The best shape of cluster for the ionic Hubbard model on the Cairo pentagonal lattice at n = 1

Spin-½ electrons move on an infinite two-dimensional lattice with sites A, B, C, D, E and F in each cell. Each cell's bonds, with the far end's cell offset in brackets, are of two types:
  α: A–C, A–E, B–D, B–E, B–F(1,0), D–A(1,0), B–C(0,1), F–A(0,1)
  β: C–D, E–F
Coordination numbers are 4 for A and B, and 3 for C, D, E and F.

  H = −Σ_bonds t T_ij + Σ_sites [U d_i + ε n_i],

with T_ij = Σ_σ (c†_iσ c_jσ + h.c.), n_i = n_i↑ + n_i↓ and d_i = n_i↑ n_i↓. Here t = 1 and U = 2; ε = −3 on A and B; ε = 3 on C, D, E and F. There is n = 1 electron per site, and e is the ground-state energy per site.

Which of these clusters of six sites gives the highest lower bound on e? Sites are named by position, so B10 is site B of cell (1,0).
  (a) A00 B00 C00 D00 A01 C01
  (b) B00 E00 B01 C01 D01 A11
  (c) A00 B00 D00 E00 F00 A10
  (d) A00 B00 C00 D00 E10 F10
  (e) B00 C00 D00 E00 F00 C01
  (f) B00 C00 D00 E00 C01 F10
  (g) A00 B00 C00 D00 E00 C01
  (h) A00 B00 C00 D00 E00 A10
  (i) A00 B00 C00 D00 E00 F00

Bounds are rounded outwards (lower ones down, upper ones up). Gaps come from the printed numbers.

Averaging a ground state over the lattice's symmetries keeps its energy and gives equivalent terms equal means. The equivalent sites are A ~ B and C ~ D ~ E ~ F. So if a cluster operator h has the same total coefficient, for each type of term, as one cell of H − μ Σ n_i, then 6e − 6μ = ⟨h⟩, which is at least the lowest level λ of h over all sectors of particle number and Sᶻ. Each bound has its own best μ, and a cluster's means refer to a mixture of the lowest states of h with the right density. A cell has eight α bonds and two β bonds, so with the sites numbered as listed, equal weights are:
cluster | bonds | shape | weight of a bond (α, β) | of a site (A, C)
(a) | α 13 24 26 56, β 34 | path | 2, 2 | 2/3, 4/3
(b) | α 12 14 35 56, β 45 | tree | 2, 2 | 2/3, 4/3
(c) | α 14 23 24 36, β 45 | tree | 2, 2 | 2/3, 4/3
(d) | α 13 24 26, β 34 56 | path | 8/3, 1 | 1, 1
(e) | α 13 14 16, β 23 45 | tree | 8/3, 1 | 2, 4/5
(f) | α 13 14 15 16, β 23 | tree | 2, 2 | 2, 4/5
(g) | α 13 15 24 25 26, β 34 | 5-ring, one dangling site | 8/5, 2 | 1, 1
(h) | α 13 15 24 25 46, β 34 | 5-ring, one dangling site | 8/5, 2 | 2/3, 4/3
(i) | α 13 15 24 25, β 34 56 | 5-ring, one dangling site | 2, 1 | 1, 1

Upper bounds come from trial states. Uncorrelated sites, filled at random so as to minimize just the on-site terms, have energy −1/3. A Hartree–Fock state (local spins up to 0.18, hardly any net spin) gives e ≤ −1.0640. Separate strips holding 9/10 of the bonds, in matrix-product states of bond dimension 50, give e ≤ −1.0043. A gap is the distance from a lower bound to −1.0640, relative to the energy −1/3 + 1.0640 ≈ 0.7307 gained over the uncorrelated sites.

Each bound is at its best μ. N lists the particle numbers in one optimal mixture, with uncertified probabilities.
cluster | equal weights | optimized weights | gap | N | seconds
(a) | −1.6296 | −1.4927 | 59% | 6 (0.01), 7 (0.98), 8 (0.01) | 0.7
(b) | −1.5815 | −1.4688 | 55% | 7 (0.97), 8 (0.03) | 0.6
(c) | −1.6192 | −1.4431 | 52% | 6 (0.016), 7 (0.909), 8 (0.075) | 0.8
(d) | −1.6600 | −1.5077 | 61% | 6 (0.99), others (0.01) | 0.8
(e) | −1.3519 | −1.3178 | 35% | 4 (0.05), 5 (0.92), 6 (0.03) | 0.3
(f) | −1.3683 | −1.1927 | 18% | 4 (0.085), 5 (0.913), others (0.002) | 0.6
(g) | −1.4994 | −1.2954 | 32% | 5 (0.013), 6 (0.974), 7 (0.013) | 0.8
(h) | −1.4754 | −1.4167 | 48% | 7 (0.9226), 8 (0.0769), others (0.0005) | 0.6
(i) | −1.4689 | −1.4490 | 53% | 6 | 0.4

Cluster (f) is best after optimization, while with equal weights (e) is best. More bonds do not settle it: (g) has 6, against 5 in (f). Reweighting helps (g) most, by 0.2040.

The weights of (d), at μ = 2.94, round to
  h = −0.76 T_13 − 4.04 T_24 − 3.2 T_26 − 1.87 T_34 − 0.13 T_56 + 0.22 d_1 + 3.78 d_2 + 2.05 d_3 + 4.38 d_4 − 0.21 d_5 + 1.78 d_6 − 0.67 n_1 − 11.21 n_2 + 0.61 n_3 − 0.1 n_4 + 0.12 n_5 − 0.39 n_6.
With 0, 1, 2, … electrons the lowest levels are about 0.00, −13.27, −23.88, −25.30, −26.44, −26.690, −26.686, −26.680, −26.56, −25.03, −22.69, −17.84, −11.28. The proved minimum gives e ≥ [−26.6902 + 2.94 × 6]/6 ≥ −1.5084. A separate certificate, not shown, has less rounded coefficients, and its own minimum over all particle numbers gives −1.5077.

The weights of (g), at μ = 2.77, round to
  h = −0.58 T_13 − 0.33 T_15 − 2.8 T_24 − 2.18 T_25 − 2.11 T_26 − 2 T_34 − 0.09 d_1 + 4.09 d_2 + 3.09 d_3 + 4.53 d_4 + 0.42 d_5 − 0.04 d_6 − 0.43 n_1 − 11.11 n_2 + 0.69 n_3 + 0.37 n_4 − 0.01 n_5 − 0.13 n_6.
The levels are about 0.00, −12.48, −21.85, −23.10, −23.94, −24.388, −24.395, −24.395, −24.32, −22.92, −21.28, −16.09, −9.24. The proved minimum gives e ≥ [−24.3954 + 2.77 × 6]/6 = −1.2959. A separate certificate with less rounded coefficients gives −1.2954.

For (f), at μ = 2.71, h is the sum over rows of the coefficient times the average of the operators.
operators | equal share | mean at equal shares (uncertified) | optimized coefficient, rounded
T_ij on α bonds, total −8:
  T_13 | 1/4 | 0.44 | −2.48
  T_14, T_15, T_16 | 3/4 | 0.71 | −5.52
d_i on C, D, E and F, total 8:
  d_2 | 1/5 | 0.20 | 2.84
  d_3 | 1/5 | 0.19 | 5.16
  d_4, d_5, d_6 | 3/5 | 0.01 | 0
n_i on C, D, E and F, total 1.16:
  n_2 | 1/5 | 1.00 | 0.77
  n_3 | 1/5 | 0.96 | 0.4
  n_4, n_5, n_6 | 3/5 | 0.39 | −0.01
The terms that leave no choice add −2 T_23 + 4 d_1 − 11.42 n_1.
The levels are about 0.00, −12.70, −22.29, −23.410, −23.414, −23.417, −23.420, −23.424, −23.425, −22.19, −20.79, −15.68, −8.52. The proved minimum gives e ≥ [−23.4253 + 2.71 × 6]/6 ≥ −1.1943. A separate certificate with less rounded coefficients gives −1.1927. Equal weights let ⟨n_2⟩ exceed ⟨n_4⟩ by 0.61, and the optimum brings both to about 0.64.

The gap 0.1287 of (f) splits among the terms of H by the difference of their uncertified means:
term | coefficient per site | mean in the bound | in the best trial state | part of the gap
T_ij on α bonds | −4/3 | 0.684 | 0.556 | 0.171
T_ij on β bonds | −1/3 | 1.167 | 0.998 | 0.056
d_i on A and B | 2/3 | 0.738 | 0.814 | 0.051
d_i on C, D, E and F | 4/3 | 0.047 | 0.058 | 0.015
n_i on A and B | −1 | 1.723 | 1.805 | −0.082
n_i on C, D, E and F | 2 | 0.639 | 0.598 | −0.082

Two shapes can share H, each adding its own λ. Pairing (f) with (a), (b), (c), (d), (e), (g), (h) or (i) gains nothing at this precision.

Result: −1.1927 ≤ e ≤ −1.0640, a gap of 18%. The lower bound comes from the separate certificate for cluster (f).

With U set to zero, the optimized bounds become (a) −2.0811, (b) −2.0604, (c) −2.0477, (d) −2.0961, (e) −1.9086, (f) −1.7856, (g) −1.8875, (h) −2.0213 and (i) −2.0551, so the lead is unchanged.